Weighted clusters for the SU(3) Heisenberg model on the pendant-spin hyperoctagon lattice, J = (1, 1)

SU(3) spins, each with three colours, sit on the infinite hyperoctagon lattice with one extra site hanging from every site. Its 3D cell has eight sites (A1 to A4, B1 to B4), and A3(0,1,0) is A3 shifted by (0,1,0) cells. Each cell's ten bonds form two symmetry classes:
class 1, J₁ = 1: A1–A2, A1–A3(0,1,0), A1–A4(−1,0,−1), A2–A3, A2–A4(−1,0,0), A3–A4 (making a connected net)
class 2, J₂ = 1: A1–B1, A2–B3, A3–B2, A4–B4 (to the pendant sites, making dimers)
H = Σ J Pᵢⱼ counts each bond once. Pᵢⱼ swaps two sites' colours. Bound the ground-state energy per site, e.

Bounds are rounded outwards (lower ones down, upper ones up), and a tiny safety margin can shift even round values. Unless stated otherwise, gaps and percentages come from the printed numbers.

Let p₁, p₂ be the means of ⟨P⟩ over each class. Then e = 0.75 p₁ + 0.5 p₂. The contents of Young diagrams with at most three rows show p₂ ≥ −1 on a bond and 3p₁ + p₂ ≥ −2 on a four-arm star (A1, A2, B1, A3(0,1,0), A4(−1,0,−1)). Multiplying by 0.25 and 0.25 and summing gives e ≥ −0.7500.

Any state bounds e from above. These repeat a unit along the given cell vectors, perhaps with commuting or disjoint gates on top, so that interval arithmetic can evaluate them on the infinite lattice.
optimized unit | repeated by | e ≤
16 unentangled spins | (1,1,2) (1,0,0) (0,1,0) | 10⁻⁶
one 10-site and one 6-site cluster | (1,1,0) (1,0,1) (0,1,1) | −0.4859
one 10-site and one 6-site cluster joined by three 3-site gates | (1,1,0) (1,0,1) (0,1,1) | −0.5308

For Anderson's cluster bound, spread one cell's total couplings, 6 for p₁ and 4 for p₂, over the matching terms in a cluster, to make an operator W. Averaged over its symmetry copies, ⟨W⟩ = 8e in the ground state, so e ≥ λ/8 for its lowest eigenvalue λ. The weights can be tuned, and other terms added with weights that cancel over equivalent places, since neither changes that average. These are five of 22 clusters tried with tuned weights, each the best trade-off of bound and simplicity in its size range, except IV, picked as a weaker contrast:
I, A1 with its four neighbours: A1, B1, A2, A3(0,1,0), A4(−1,0,−1)
II, A1 with its four neighbours and two further sites: A1, A2, B1, A3(0,1,0), A4(−1,0,−1), B2(0,1,0), B4(−1,0,−1)
III, A1 with its four neighbours and three further sites: A1, B1, A2, A3(0,1,0), A4(−1,0,−1), B3, B2(0,1,0), B4(−1,0,−1)
IV, a class-1 bond with its six neighbours: A1, A2, B1, B3, A3, A3(0,1,0), A4(−1,0,0), A4(−1,0,−1)
V, A1 with its four neighbours and five further sites: A1, A2, B1, A3(0,1,0), A4(−1,0,−1), B3, B2(0,1,0), B4(−1,0,−1), A3, A4(−1,0,0)

The table has certified lower bounds on e, with the number of free weights in brackets. The gap is from a row's best bound to the best trial state's energy, relative to 0.9475, that state's depth below the infinite-temperature energy 5/12.
cluster | sites | bonds by class | equal weights | tuned weights | added pair terms | added three-site terms | gap | seconds
I | 5 | 3+1 | −0.7501 | none free | none free | none free | 23% | <0.1
II | 7 | 3+3 | −0.7444 | −0.6971 (2) | −0.6520 (6) | −0.6421 (14) | 12% | 0.4
III | 8 | 3+4 | −0.7333 | −0.6786 (1) | −0.6488 (2) | −0.6351 (4) | 11% | 0.4
IV | 8 | 5+2 | −0.7699 | −0.7071 (1) | −0.6516 (3) | −0.6462 (6) | 12% | 0.5
V | 10 | 5+4 | −0.7329 | −0.6710 (4) | −0.6270 (16) | not run | 10% | 2
On V, tuned weights close 31% of the gap from −0.7329 and added pair terms 22%. The 7 sites of II beat the 8 of IV by 0.0041.

Number the sites of V from 1 to 10. Each row's terms share its weight evenly.
for | terms | equal weight | mean in a ground state of that W | tuned weight
p₁ | 1–2 | 1.2 | −0.048 | 2.1
p₁ | 1–4, 1–5 | 2.4 | −0.492 | 3
p₁ | 2–9, 2–10 | 2.4 | −0.835 | 0.9
p₂ | 1–3 | 1 | −0.580 | 1.9
p₂ | 2–6 | 1 | −0.219 | 0.7
p₂ | 4–7, 5–8 | 2 | −0.910 | 1.4
Equal weights let p₁ be −0.835 on 2–9 but −0.048 on the equivalent 1–2. Tuning gives these two terms the weights 0.45 and 2.1, and both means become −0.353 in a mixture of the tuned W's lowest states. For the Young diagrams [4,3,3], [5,3,2], [4,4,2], [6,3,1], [6,2,2], W's lowest levels are −5.3697, −5.3433, −5.2845, −5.1134, −4.9712, and no other sector goes below the least of them. With these rounded weights, interval Cholesky factorization proves W ≥ −5.3697, so e ≥ −0.6713. The table's −0.6710 comes from a separate certificate, with the weights tuned to seven decimals.

That optimum still tells apart operators that the lattice makes equivalent. Added terms equalize the sets (a), (b) and (c) in turn, each the best of up to four tried, using eight of the twelve further free weights.
set | added terms | mean just before its turn | weight
(a) | P on 1–6 | 0.400 | 0.253
(a) | P on 1–7, 1–8 | 0.328 | 0.727
(a) | P on 2–3 | 0.209 | −0.039
(a) | P on 3–4, 3–5 | −0.135 | −0.627
(a) | P on 6–9, 6–10 | −0.497 | −0.314
(b) | P on 1–9, 1–10 | 0.548 | 0.242
(b) | P on 2–4, 2–5 | 0.489 | −0.16
(b) | P on 4–5 | 0.052 | −0.048
(b) | P on 9–10 | −0.449 | −0.034
(c) | P on 3–6 | 0.581 | 0.154
(c) | P on 3–7, 3–8 | 0.456 | −0.154
The six earlier weights are now 2.002, 2.65, 1.348, 2.583, 1.242, 0.175. With this rounding, W ≥ −5.0196, so e ≥ −0.6275, a gain of 0.0438. With unrounded weights, the three steps bring 87%, 9% and 4% of the gain. The table's −0.6270 comes from a separate certificate, with all 16 free weights tuned to seven decimals.

The best lower bound is the table's entry for V with added pair terms, whose certificate isn't printed. So −0.6270 ≤ e ≤ −0.5308, which is 0.5308 to 0.6270 below the unentangled state's 0. Diagonalizing 8 sites with periods (1,0,0) (0,1,0) (0,0,1) gives an uncertified −0.4990, which the upper bound rules out for the infinite lattice.
uncertified mean | optimum of cluster V | best trial state | difference × coefficient in e
p₁ | −0.3453 | −0.1630 | 0.1367
p₂ | −0.7361 | −0.8171 | −0.0405
The last column adds up to 0.0962, which is cluster V's gap.

Retuning cluster III, without added terms, at other values of J₂ gives these bounds, beside its uncertified means:
J₂ | e ≥ | p₁ | p₂
0.25 | −0.4842 | −0.65 | 0.00
0.5 | −0.5001 | −0.54 | −0.37
0.75 | −0.5845 | −0.42 | −0.72
1.25 | −0.7783 | −0.36 | −0.82
1.5 | −0.8822 | −0.33 | −0.84
2 | −1.0987 | −0.28 | −0.89
Used as a trial state at another J₂, the original ground state has energy e + (0.5 p₂)(J₂ − 1), which can't be below that row's bound. Since e ≤ −0.5308, J₂ = 0.25 gives p₂ ≤ (−0.4842 + 0.5308)/(−0.375) ≤ −0.124.